Temple's bound for H₁₃¹²⁺ as a centred cuboctahedron

Nucleus 1 (charge 1) is at the origin; nuclei 2–13 (charge 1) are 3 from the origin along the permutations of (±1,±1,0). They are held fixed. An electron in ℝ³, at distances r₁, …, r₁₃ from them, has H = −½Δ − 1/r₁ − … − 1/r₁₃ in atomic units. We enclose its ground energy E from a trial function's mean ⟨H⟩ and variance σ².

Bounds are rounded outwards (lower ones down, upper ones up), and gaps come from the printed numbers. Each basis's ⟨H⟩ and Eckart's numerator are rounded up, and ρ and Eckart's denominator down.

The point group Oh makes the sites within {2–13} equivalent. The distances, which the sums use unrounded, are
site | to 1 | to 2–13 | others' charge/distance, summed | ⟨H⟩ in its 1s orbital
1 | – | 3 (×12) | 4.00 | −4.46
2 | 3 | 3 (×4), 4.24 (×2), 5.20 (×4), 6 | 3.07 | −3.56

The ground state has no node, so the group leaves it unchanged, and all trial functions below are invariant too. If ρ is at most the next level of that symmetry, then ⟨(H−E)(H−ρ)⟩ ≥ 0, so E ≥ ⟨H⟩ − σ²/(ρ − ⟨H⟩) once ⟨H⟩ < ρ. Birman–Schwinger with N Sturmian shells on each of the 13 sites and a bounded tail certifies these floors under the first three such levels:
N | lowest | second | third | time
2 | −12.6 | −12.5 | −10.2 | 10 ms
4 | −5.81 | −5.79 | −4.75 | 10 ms
6 | −4.59 | −4.08 | −3.34 | 20 ms
8 | −4.52 | −3.78 | −2.80 | 30 ms
12 | −4.50 | −3.73 | −2.71 | 0.1 s
20 | −4.493 | −3.713 | −2.693 | 1.9 s
So take ρ = −3.72.

As a first trial function u, add up
4e^(−0.12r₁²) + 10e^(−0.6r₁²) + 7e^(−4r₁²);
e^(−4rᵢ²) for i = 2–13.
With T = −½Δ and V = T − H, normalized u has ⟨T⟩ = 0.465, ⟨V⟩ = 4.910, ‖Tu‖² = 0.947, 2⟨Tu,Vu⟩ = 6.085 and ⟨V²⟩ = 25.201. So ⟨H⟩ is in [−4.445, −4.444] and σ² = ‖Hu‖² − ⟨H⟩² ≈ 0.947 − 6.085 + 25.201 − 19.756, from unrounded integrals, is at most 0.308, which gives E ≥ −4.445 − 0.308/0.724 ≥ −4.88.

Now give each site Gaussians with exponents 0.03×2.5ʲ, j = 0–31 for s, 1–10 for p, 1–6 for d and 2–4 for f, and keep their combinations of that symmetry; the interval integrals take 25 s. Temple uses the Ritz vector, and Lehmann's bound is Temple's maximized over the basis, which grows in j or in angular momentum, whichever gives the smaller σ². The split is the percentage of σ² within 0.1 of a site, from 0.1 to 1, and beyond 1 (uncertified).
basis | size | ⟨H⟩ | σ² ≤ | split | Temple | Lehmann | its gap/(−E)
s, j≤3 | 8 | −4.448 | 0.345 | 37/54/9 | −4.93 | −4.79 | 7.6%
s, j≤6 | 14 | −4.488 | 0.204 | 84/15/1 | −4.76 | −4.67 | 4.1%
s, j≤10 | 22 | −4.4901 | 0.0442 | 87/8/5 | −4.548 | −4.539 | 1.1%
s, j≤15 | 32 | −4.4901 | 0.00969 | 43/35/22 | −4.503 | −4.502 | 0.26%
sp, j≤15 | 42 | −4.49107 | 0.00587 | 70/15/15 | −4.4987 | −4.4970 | 0.13%
sp, j≤20 | 52 | −4.49107 | 0.00256 | 31/34/35 | −4.4944 | −4.4930 | 0.043%
spd, j≤20 | 64 | −4.491296 | 0.000774 | 63/17/20 | −4.49230 | −4.49201 | 0.016%
spd, j≤25 | 74 | −4.491296 | 0.000404 | 29/32/39 | −4.49182 | −4.49156 | 0.0059%
spdf, j≤25 | 80 | −4.4913190 | 9.93×10⁻⁵ | 54/21/25 | −4.491448 | −4.491408 | 0.0020%
spdf, j≤31 | 92 | −4.4913190 | 6.33×10⁻⁵ | 29/32/39 | −4.491402 | −4.491359 | 0.00089%
In the last row Temple's bound is 6.33×10⁻⁵/0.771 ≈ 8.2×10⁻⁵ under ⟨H⟩, and beats the Sturmian floor −4.493.

Raising the top exponent from 7.3 to 286 divides σ² by 4.6 and lifts Temple's bound by 0.21, while the unrounded ⟨H⟩ moves by 0.001. A missing cusp costs variance in proportion to (charge × ψ)² at the site. The best ψ has |ψ| = 0.58 at {1} and |ψ| = 0.051 at {2–13}, which, counting every site, predicts shares of 92% and 8%; within 0.1 of the sites, the row s, j≤10 has 92% and 8%.

Leaving out some of the 92 functions moves the two unrounded bounds as follows:
left out | ⟨H⟩ rises by | Lehmann falls by
j>10 | 5.2×10⁻⁶ | 0.037
exponents up to 0.075 | 2.1×10⁻⁷ | 2.2×10⁻⁶
p | 0.00047 | 0.0021
d | 0.00012 | 0.00067
f | 2.3×10⁻⁵ | 0.00015
those on {1} | 0.042 | 0.018
those on {2–13} | 0.0079 | 0.0094

The second level's floor from N = 4, −5.79, is under E itself and can't serve as ρ. With ρ = −4.08 from N = 6, Temple's last gap would be 0.00015 in place of 8.2×10⁻⁵. Ignoring symmetry, ρ couldn't exceed the first excited level, about −3.924 (uncertified), which would widen the gap at least 1.3-fold. Lehmann's method with two levels under ρ = −2.7 gives E ≥ −4.491336. Its floor for the second level of this symmetry, with the second Ritz value, puts that level in [−3.709825, −3.709738], which is [0.78149, 0.78160] above E. By Eckart's inequality, at most (⟨H⟩ − E)/(ρ − E) ≤ 1.7×10⁻⁵/0.771 ≤ 2.3×10⁻⁵ of the last Ritz vector's squared norm lies outside the true state. Altogether −4.491336 ≤ E ≤ −4.491319.